Sums of squares for a spin-½ chain with XXZ, ZXX and XX terms

Each site n ∈ ℤ has a spin ½, with Pauli matrices Xₙ, Yₙ, Zₙ, and

H = Σₙ [−XₙXₙ₊₁Zₙ₊₂ − ZₙXₙ₊₁Xₙ₊₂ + 1.5 XₙXₙ₊₁].

Bound the ground-state energy per site, e, by writing H as a constant plus squares.

Bounds are rounded outwards (lower ones down, upper ones up). Gaps come from the printed numbers.

Term by term, e ≥ −3.5. Anticommuting terms do better, with a term shared among its translates where that helps: (−0.5X₁X₂Z₃ − 0.5X₂X₃Z₄ + 1.5X₃X₄)² = 2.75 and (−(1/3)Z₁X₂X₃ − (1/3)Z₂X₃X₄ − (1/3)Z₃X₄X₅)² = 1/3, so e ≥ −√2.75 − √(1/3) ≥ −2.236.

A square A†A has a nonnegative mean, and a Pauli string's lies in [−1, 1]. Write ≃ for equality once summed over translates.
A = 4 + 3X₁X₂ − 2Z₁X₂X₃ − 2Z₂X₃X₄ has A†A = 33 + 24X₁X₂ − 16Z₁X₂X₃ − 16Z₂X₃X₄ ≃ 33 + 24X₁X₂ − 32Z₁X₂X₃.
B = 4 + 3X₃X₄ − 2X₁X₂Z₃ − 2X₂X₃Z₄ has B†B = 33 + 24X₃X₄ − 16X₁X₂Z₃ − 16X₂X₃Z₄ ≃ 33 + 24X₁X₂ − 32X₁X₂Z₃.
The summand of H is then ≃ 0.03125 A†A + 0.03125 B†B − 2.0625, so e ≥ −2.0625.

A better choice:
C = 8 + Z₃ + 6X₂X₃ − Z₁X₂X₃ − 3Z₂X₃X₄ − 3Z₃X₄X₅ has C†C = 120 − 12Z₁ + 16Z₃ + 96X₂X₃ − 6X₄X₅ − 16Z₁X₂X₃ − 48Z₂X₃X₄ − 48Z₃X₄X₅ ≃ 120 + 4Z₁ + 90X₁X₂ − 112Z₁X₂X₃.
D = 11 + Z₃ + 8X₃X₄ − 4X₁X₂Z₃ − 5X₂X₃Z₄ − 2X₃X₄Z₅ has D†D = 231 + 22Z₃ − 32Z₅ − 8X₁X₂ + 176X₃X₄ − 88X₁X₂Z₃ − 110X₂X₃Z₄ − 44X₃X₄Z₅ ≃ 231 − 10Z₁ + 168X₁X₂ − 242X₁X₂Z₃.
The summand of H is then ≃ 0.0089 C†C + 0.00413 D†D − 2.02203 + 0.0057 Z₁ + 0.00516 X₁X₂ − 0.00054 X₁X₂Z₃ − 0.0032 Z₁X₂X₃, so e ≥ −2.02203 − 0.0057 − 0.00516 − 0.00054 − 0.0032 = −2.03663.

Matrix-product states of bond dimension χ give e ≤ −1.969 (χ = 2) and −1.9820 (χ = 4 to 32). From its unrounded means, the best has ⟨C†C⟩ = 2.61 and ⟨D†D⟩ = 5.93. With their weights these contribute 0.0232 + 0.0245 = 0.0477 to its excess of about 0.0546 over −2.03663, and the leftover strings the rest. The best product state found has −1.9337, which puts the correlation energy at about 0.0483. Gaps to −1.9820 below are fractions of that.

A semidefinite program finds the best squares built from all strings, of limited length, in a window of sites, with leftover terms of H bounded by their size:

most factors | most sites spanned | window | strings | e ≥ | gap | time
1 | 1 | 4 | 13 | −3.5 | 31× | 0.02 s
1 | 1 | 12 | 37 | −3.5 | 31× | 0.02 s
2 | 2 | 4 | 40 | −2.080 | 203% | 0.02 s
2 | 2 | 10 | 112 | −2.048 | 137% | 0.1 s
2 | 3 | 6 | 100 | −1.994 | 25% | 0.09 s
3 | 3 | 4 | 112 | −2.062 | 166% | 0.07 s
3 | 3 | 6 | 208 | −1.98451 | 5.2% | 0.6 s
2 | 3 | 10 | 184 | −1.9914 | 19% | 0.4 s
3 | 3 | 8 | 304 | −1.9832 | 2.5% | 3 s
3 | 4 | 6 | 397 | −1.9835 | 3.1% | 3 s

So −1.9832 ≤ e ≤ −1.9820. The lower bound comes from the row (3, 3, 8), by a separate certificate that is not printed.

uncertified mean | best row's optimum | trial state
XₙXₙ₊₁Zₙ₊₂ | 0.383 | 0.380
ZₙXₙ₊₁Xₙ₊₂ | 0.383 | 0.380
XₙXₙ₊₁ | −0.812 | −0.814
Zₙ | −0.376 | −0.377